Inner projections for two anyons with statistics parameter 1/3 in a trap, with inverse-quartic repulsion

Two anyons in a plane gain the phase exp(iπα), α = 1/3, on exchange, and their wavefunction vanishes at contact. They have H = ½(p₁² + p₂² + r₁² + r₂²) + V in oscillator units, with V = 20/r⁴ at distance r. E is the lowest level with relative angular momentum −2 + α and an unexcited centre of mass.

Bounds are rounded outwards (lower ones down, upper ones up). Gaps come from the printed numbers.

Write the state as f(r) times the free r^(5/3) exp(−r²/4). On f, H = 11/3 + K + V, and means ⟨…⟩ have the weight r^(13/3) exp(−r²/2). Here Krᵏ = k rᵏ − k(k + 10/3) rᵏ⁻², so Kr = −(13/3)/r + r and Kr² = −32/3 + 2r². Its levels are 0, 2, 4, … ⟨Krᵏ⟩ = 0 and ⟨r⟩ = μ = √2 Γ(19/6)/Γ(8/3) ≈ 2.204228 give ⟨r⁻¹⟩ = (3/13)μ, ⟨r²⟩ = 16/3, ⟨r³⟩ = (19/3)μ, ⟨r⁴⟩ = 352/9, ⟨r⁵⟩ = (475/9)μ, ⟨r⁶⟩ = 9856/27, ⟨r⁷⟩ = (14725/27)μ and ⟨r⁸⟩ = 335104/81.

Schwarz's inequality gives V ≥ |g⟩⟨g|/⟨g²/V⟩ for any g. Choosing g = (K − ε)f makes this weaker repulsion solvable: it lifts as many of K's levels above ε as the quadratic form G = ⟨fg⟩ + ⟨g²/V⟩ has negative directions. Try f = 1, with Kf = 0 and 1/V = r⁴/20:
⟨r⁴f²⟩ = ⟨r⁴⟩ = 352/9.
So G = (88/45)ε² − ε, negative from 0 to 0.511. Hence E − 11/3 ≥ 0.511.

At ε = 1.013, one level must be lifted:
f = 1 − 1.1r − 0.00027r²
g ≈ 4.76667/r − 1.01012 + 0.0143r − 0.00026649r² (used unrounded)
⟨fg⟩ ≈ ⟨4.766667/r − 6.253453 + 1.124145r − 0.01572376r² + 0.000289278r³ + 7.195230×10⁻⁸r⁴⟩ ≈ −1.43075
⟨g²/V⟩ ≈ ⟨1.136056r² − 0.4814905r³ + 0.05783345r⁴ − 0.001571499r⁵ + 0.00003714319r⁶ − 3.810807×10⁻⁷r⁷ + 3.550846×10⁻⁹r⁸⟩ ≈ 1.42953.
G ≈ −0.00122 < 0, so E − 11/3 ≥ 1.013. Bazley's projection on 1, 2, 4, 8 and 16 of K's eigenfunctions gives 0.511, 0.860, 1.009, 1.02240 and 1.02287.

Building f from the first n of 1, r, r², …, with Rayleigh–Ritz in the same, encloses E − 11/3. Gaps are relative to V's shift of this level, about 1.02.
n | lower | upper | gap | time
2 | 1.013 | 1.111 | 9.6% | 8 ms
3 | 1.013 | 1.047 | 3.3% | 10 ms
4 | 1.0168 | 1.0267 | 0.97% | 10 ms
6 | 1.0227 | 1.0243 | 0.16% | 20 ms
8 | 1.02326 | 1.02354 | 0.027% | 30 ms
12 | 1.023356 | 1.023383 | 0.0026% | 60 ms
16 | 1.0233640 | 1.0233663 | 0.00023% | 0.10 s
24 | 1.023365606 | 1.023365658 | 5.1×10⁻⁶% | 0.24 s
So 4.690032272 ≤ E ≤ 4.690032325.